Testing the pair occupations of four fermion modes

Let pᵢ = ⟨nᵢ⟩ and pᵢⱼ = ⟨nᵢnⱼ⟩, in percent. Does any state, with any mixture of particle numbers, have these values?
  (a) p₁ = 28, p₂ = 78, p₃ = 70, p₄ = 62, p₁₂ = 16, p₁₃ = 28, p₁₄ = 28, p₂₃ = 58, p₂₄ = 40, p₃₄ = 46
  (b) p₁ = 60, p₂ = 70, p₃ = 80, p₄ = 45, p₁₂ = 50, p₁₃ = 50, p₁₄ = 15, p₂₃ = 50, p₂₄ = 15, p₃₄ = 45
  (c) p₁ = 52, p₂ = 58, p₃ = 54, p₄ = 72, p₁₂ = 36, p₁₃ = 34, p₁₄ = 36, p₂₃ = 16, p₂₄ = 42, p₃₄ = 38
  (d) p₁ = 44, p₂ = 40, p₃ = 62, p₄ = 44, p₁₂ = 30, p₁₃ = 26, p₁₄ = 14, p₂₃ = 12, p₂₄ = 0, p₃₄ = 34

(a) A two-body density matrix must obey the N-representability conditions D, G and Q. Their diagonal parts say that a pair's four outcomes have nonnegative probabilities, pᵢⱼ, pᵢ − pᵢⱼ, pⱼ − pᵢⱼ and 100 − pᵢ − pⱼ + pᵢⱼ:
modes | both | first only | second only | neither
1 2 | 16 | 12 | 62 | 10
1 3 | 28 | 0 | 42 | 30
1 4 | 28 | 0 | 34 | 38
2 3 | 58 | 20 | 12 | 10
2 4 | 40 | 38 | 22 | 0
3 4 | 46 | 24 | 16 | 14
For three modes, the unknown ⟨nᵢnⱼnₖ⟩ cancels between opposite outcomes. All three agree with probability 100 − pᵢ − pⱼ − pₖ + pᵢⱼ + pᵢₖ + pⱼₖ (the T1 condition), and i alone differs with pᵢ − pᵢⱼ − pᵢₖ + pⱼₖ (T2):
modes | agree | each alone differs
1 2 3 | 26 | 42, 32, 0
1 2 4 | 16 | 24, 50, 10
1 3 4 | 42 | 18, 24, 16
2 3 4 | 34 | 26, 6, 34

All pass, and a mixture of occupations has these values: 10% 0001, 14% 0100, 6% 0101, 24% 0110, 18% 0111, 12% 1011, 16% 1111.

(b) For pairs:
modes | both | first only | second only | neither
1 2 | 50 | 10 | 20 | 20
1 3 | 50 | 10 | 30 | 10
1 4 | 15 | 45 | 30 | 10
2 3 | 50 | 20 | 30 | 0
2 4 | 15 | 55 | 30 | 0
3 4 | 45 | 35 | 0 | 20
For triples:
modes | agree | each alone differs
1 2 3 | 40 | 10, 20, 30
1 2 4 | 5 | 10, 20, 65
1 3 4 | 25 | 40, 0, 35
2 3 4 | 15 | 50, 0, 35

All pass, and a mixture of occupations has these values: 20% 0011, 10% 0100, 10% 0111, 10% 1011, 10% 1100, 35% 1110, 5% 1111.

(c) For pairs:
modes | both | first only | second only | neither
1 2 | 36 | 16 | 22 | 26
1 3 | 34 | 18 | 20 | 28
1 4 | 36 | 16 | 36 | 12
2 3 | 16 | 42 | 38 | 4
2 4 | 42 | 16 | 30 | 12
3 4 | 38 | 16 | 34 | 12
For triples:
modes | agree | each alone differs
1 2 3 | 22 | −2, 40, 40
1 2 4 | 32 | 22, 16, 30
1 3 4 | 30 | 20, 18, 32
2 3 4 | 12 | 38, 42, 8

The negative entry for modes 1, 2 and 3 rules them out. In another form, X = −n₁ + n₂ + n₃ is a whole number, so X(X − 1)/2 ≥ 0. As n² = n, its mean in percent would be
  p₁ − p₁₂ − p₁₃ + p₂₃ = 52 − 36 − 34 + 16 = −2,
so no state has these values.

(d) For pairs:
modes | both | first only | second only | neither
1 2 | 30 | 14 | 10 | 46
1 3 | 26 | 18 | 36 | 20
1 4 | 14 | 30 | 30 | 26
2 3 | 12 | 28 | 50 | 10
2 4 | 0 | 40 | 44 | 16
3 4 | 34 | 28 | 10 | 28
For triples:
modes | agree | each alone differs
1 2 3 | 22 | 0, 24, 54
1 2 4 | 16 | 0, 24, 60
1 3 4 | 24 | 38, 16, 22
2 3 4 | 0 | 62, 16, 22

All pass, and a mixture of occupations has these values: 10% 0001, 16% 0010, 20% 0011, 10% 0100, 14% 1011, 18% 1100, 12% 1110.